Density-matrix bounds for selenoformaldehyde (H₂CSe) along its umbrella motion at C, (8e, 8o)

The model geometry is planar C2v, with these bond lengths in Å: C–Se 1.74; each C–H 1.10. Angle: H1–C–H2 116°. The three bonds of C make equal angles θ with a plane through it, and are tilted rigidly, at fixed azimuths, to θ = 0°, 10°, 15°, 20°, 25°, 30° and 40°. At each point H is the Coulomb Hamiltonian of 8 electrons in the 8 natural orbitals of a ¹A′ CASSCF/def2-SVP solution, with 17 inner orbitals (12 a′, 5 a″) kept full. This finite model is defined by its integrals in double precision, and its lower bounds say nothing about the continuum.

Orbitals at 10° (Cs labels; main atomic weights):
1 (a′): σ(C–Se, C–H); C 2s 46%, H 1s 39%
2 (a″): σ(C–H); C 2p 56%, H 1s 43%
3 (a′): σ(C–Se); C 2p 45%, Se 4p 44%
4 (a′): π(C–Se); Se 4p 54%, C 2p 42%
5 (a′): π*(C–Se); C 2p 52%, Se 4p 44%
6 (a′): σ*(C–Se); Se 4p 43%, C 2p 25%
7 (a″): σ*(C–H); H 1s 52%, C 2p 37%
8 (a′): σ*(C–H); H 1s 53%, C 2s 24%

E(θ) is H's lowest singlet eigenvalue, in millihartree (mEh) from −2438.490 hartree. The correlation energy will mean its depth below the restricted Hartree–Fock solution of H that is reached from Φ, the closed-shell determinant of these orbitals with most weight in that state. How do the lower bounds hold up along this path, and do MP2 or coupled cluster fall below them?

Energy bounds are rounded outwards (lower ones down, upper ones up), and MP2, CCSD and CCSD(T) energies towards E. The bounds' gaps, and the percentages that follow, come from the printed numbers.

⟨H⟩ is linear in the one- and two-electron density matrices (the moments), so its minimum under conditions that every state obeys is a lower bound, here certified in interval arithmetic. The minimizing moments are called the optimum. With annihilators a, occupations n = a†a and their total N, ⟨B†B⟩ ≥ 0 for any linear combination B of monomials aa (D), a†a† (Q) or a†a (G). For aaa (T1) or a†aa (T2), the three-electron terms cancel in ⟨B†B + BB†⟩ ≥ 0. The moments are spin-invariant, and obey the sum rules ⟨X(N − 8)⟩ = ⟨XS_z⟩ = 0 for X = 1 or a†a.

Full CI gives the trial state Ψ (¹A′), which is numerically exact, so the gaps below are the lower bounds' own slack.
θ | natural occupations | weight of Φ | correlation energy | E ≤
0° | 1.98 1.98 1.97 1.90 0.10 0.03 0.02 0.02 | 0.92 | 108 | −118.771
10° | 1.98 1.98 1.97 1.89 0.11 0.03 0.02 0.02 | 0.91 | 110 | −110.688
15° | 1.98 1.98 1.97 1.88 0.12 0.03 0.02 0.02 | 0.91 | 113 | −100.448
20° | 1.98 1.97 1.97 1.87 0.13 0.03 0.02 0.02 | 0.90 | 116 | −85.800
25° | 1.98 1.97 1.97 1.86 0.14 0.03 0.02 0.02 | 0.89 | 120 | −66.317
30° | 1.98 1.97 1.97 1.85 0.15 0.03 0.03 0.02 | 0.89 | 124 | −41.338
40° | 1.98 1.97 1.97 1.85 0.15 0.03 0.03 0.02 | 0.89 | 127 | 29.098

Lower bounds, with each gap as a share of the correlation energy:
θ | DQ | DQG | DQG+T1 | DQG+T1+T2
0° | −645 (487%) | −133.74 (14%) | −122.70 (3.6%) | −119.250 (0.44%)
10° | −643 (484%) | −125.84 (14%) | −114.79 (3.7%) | −111.172 (0.44%)
15° | −641 (478%) | −115.84 (14%) | −104.76 (3.8%) | −100.942 (0.44%)
20° | −639 (477%) | −101.54 (14%) | −90.39 (4.0%) | −86.310 (0.44%)
25° | −637 (476%) | −82.53 (14%) | −71.25 (4.1%) | −66.852 (0.45%)
30° | −635 (479%) | −58.17 (14%) | −46.68 (4.3%) | −41.910 (0.46%)
40° | −629 (518%) | 10.34 (15%) | 22.70 (5.0%) | 28.417 (0.54%)
mean seconds | 0.3 | 0.5 | 1.1 | 7.9

Next is the DQG optimum, uncertified. An eigenvalue is the least value of a condition's mean square over B with coefficients of norm 1 (– if above −10⁻⁵).
θ | DQG gap | largest difference from Ψ's occupations | T1 eigenvalue | T2 eigenvalue | gap closed by T1
0° | 14.969 | 0.010 | −0.0094 | −0.013 | 74%
10° | 15.152 | 0.011 | −0.0094 | −0.013 | 73%
15° | 15.392 | 0.012 | −0.0095 | −0.013 | 72%
20° | 15.74 | 0.013 | −0.0097 | −0.013 | 71%
25° | 16.213 | 0.013 | −0.0099 | −0.014 | 70%
30° | 16.832 | 0.014 | −0.010 | −0.014 | 68%
40° | 18.758 | 0.015 | −0.012 | −0.016 | 66%

At 10°, Ψ has the leading weights |22220000⟩ 0.913, |22202000⟩ 0.043, |22111100⟩ 0.012 (digits are occupations of that point's natural orbitals, in order). The DQG optimum violates T1, for example on orbitals 1 [σ(C–Se, C–H)], 4 [π(C–Se)] and 5 [π*(C–Se)]. For B = a₅↑a₄↑a₁↑ (braces are anticommutators), {B†, B} = n₁↑n₄↑n₅↑ + (1−n₁↑)(1−n₄↑)(1−n₅↑) = 1 − n₁↑ − n₄↑ − n₅↑ + n₁↑n₄↑ + n₁↑n₅↑ + n₄↑n₅↑ has the mean 0.0011 in Ψ, but −0.0014 in that optimum. Alone, this inequality gives E ≥ −125.77, closing 0.5% of the gap.

That optimum also violates T2, for example on orbitals 3 [σ(C–Se)], 5 [π*(C–Se)] and 6 [σ*(C–Se)]. For B = a†₅↓a₆↑a₃↑, {B†, B} = n₃↑(1−n₅↓)n₆↑ + (1−n₃↑)n₅↓(1−n₆↑) = n₅↓ − n₃↑n₅↓ + n₃↑n₆↑ − n₅↓n₆↑ has the mean 0.0016 in Ψ, but −0.0015 in that optimum. Alone, this inequality gives E ≥ −125.80, closing 0.3% of the gap.

At 40°, where the DQG gap is largest in mEh, Ψ has the leading weights |22220000⟩ 0.888, |22202000⟩ 0.061, |22111100⟩ 0.011. The DQG optimum violates T1, for example on orbitals 3 [σ(C–Se)], 4 [π(C–Se)], 5 [π*(C–Se)] and 6 [σ*(C–Se)]. Take B₁ = a₅↓a₅↑a₃↑ and B₂ = a₆↑a₅↑a₄↓.
rounded mean of | Ψ | DQG
{B₁†, B₁} = n₃↑n₅↑n₅↓ + (1−n₃↑)(1−n₅↑)(1−n₅↓) = 1 − n₃↑ − n₅↑ − n₅↓ + n₃↑n₅↑ + n₃↑n₅↓ + n₅↑n₅↓ | 0.0719 | 0.0762
{B₂†, B₂} = n₄↓n₅↑n₆↑ + (1−n₄↓)(1−n₅↑)(1−n₆↑) | 0.0052 | −0.0007
{B₁†, B₂} = [n₅↑ + (1−n₅↑)]a†₃↑a†₅↓a₆↑a₄↓ = a†₃↑a†₅↓a₆↑a₄↓ | −0.0129 | −0.0161
The last column's −0.0007 for B₂ is already impossible, and the cross term makes it worse. For B = B₁ + 3B₂, ⟨B†B + BB†⟩ = 0.0762 − 9×0.0007 − 6×0.0161 = −0.0267, against 0.0413 in Ψ. Alone, this 2×2 block gives E ≥ 10.59, closing 1.3% of the gap.

That optimum also violates T2, for example on orbitals 3 [σ(C–Se)], 4 [π(C–Se)], 5 [π*(C–Se)] and 6 [σ*(C–Se)]. Take B₁ = a†₅↓a₆↑a₅↑ and B₂ = a†₃↓a₅↑a₄↑.
rounded mean of | Ψ | DQG
{B₁†, B₁} = n₅↑(1−n₅↓)n₆↑ + (1−n₅↑)n₅↓(1−n₆↑) = n₅↓ − n₅↑n₅↓ + n₅↑n₆↑ − n₅↓n₆↑ | 0.0062 | 0.0052
{B₂†, B₂} = (1−n₃↓)n₄↑n₅↑ + n₃↓(1−n₄↑)(1−n₅↑) | 0.0021 | −0.0006
{B₁†, B₂} = −[n₅↑ + (1−n₅↑)]a†₃↓a†₆↑a₅↓a₄↑ = −a†₃↓a†₆↑a₅↓a₄↑ | −0.0012 | −0.0032
The last column's −0.0006 for B₂ is already impossible, and the cross term makes it worse. For B = B₁ + 2B₂, ⟨B†B + BB†⟩ = 0.0052 − 4×0.0006 − 4×0.0032 = −0.0100, against 0.0098 in Ψ. Alone, this 2×2 block gives E ≥ 10.39, closing 0.3% of the gap.

MP2, CCSD (iterated from the CISD amplitudes) and CCSD(T) are floating-point values for the same H, on the restricted Hartree–Fock solution that Φ relaxes to.
θ | HOMO–LUMO gap (hartree) | MP2 | CCSD | CCSD(T)
0° | 0.49 | −100.4 | −117.22 | −118.17
10° | 0.48 | −91.8 | −109.11 | −110.05
15° | 0.47 | −81.1 | −98.84 | −99.76
20° | 0.46 | −65.9 | −84.13 | −85.04
25° | 0.45 | −46.0 | −64.55 | −65.46
30° | 0.45 | −21.0 | −39.41 | −40.38
40° | 0.45 | 47.7 | 31.5 | 30.20
All the values shown lie above the upper bounds, and so above E.

One point's lower bound and another's upper bound enclose E(40°) − E(0°), which the trial energies put at 147.869.
conditions | at least | at most | width over that
DQG | 10.34 − (−118.771) = 129.111 | 29.098 − (−133.74) = 162.838 | 23%
DQG+T1 | 22.70 − (−118.771) = 141.471 | 29.098 − (−122.70) = 151.798 | 7.0%
DQG+T1+T2 | 28.417 − (−118.771) = 147.188 | 29.098 − (−119.250) = 148.348 | 0.78%
DQG+T1 proves that 0° is the lowest of these points in this orbital space, whereas DQG cannot rule out 10°.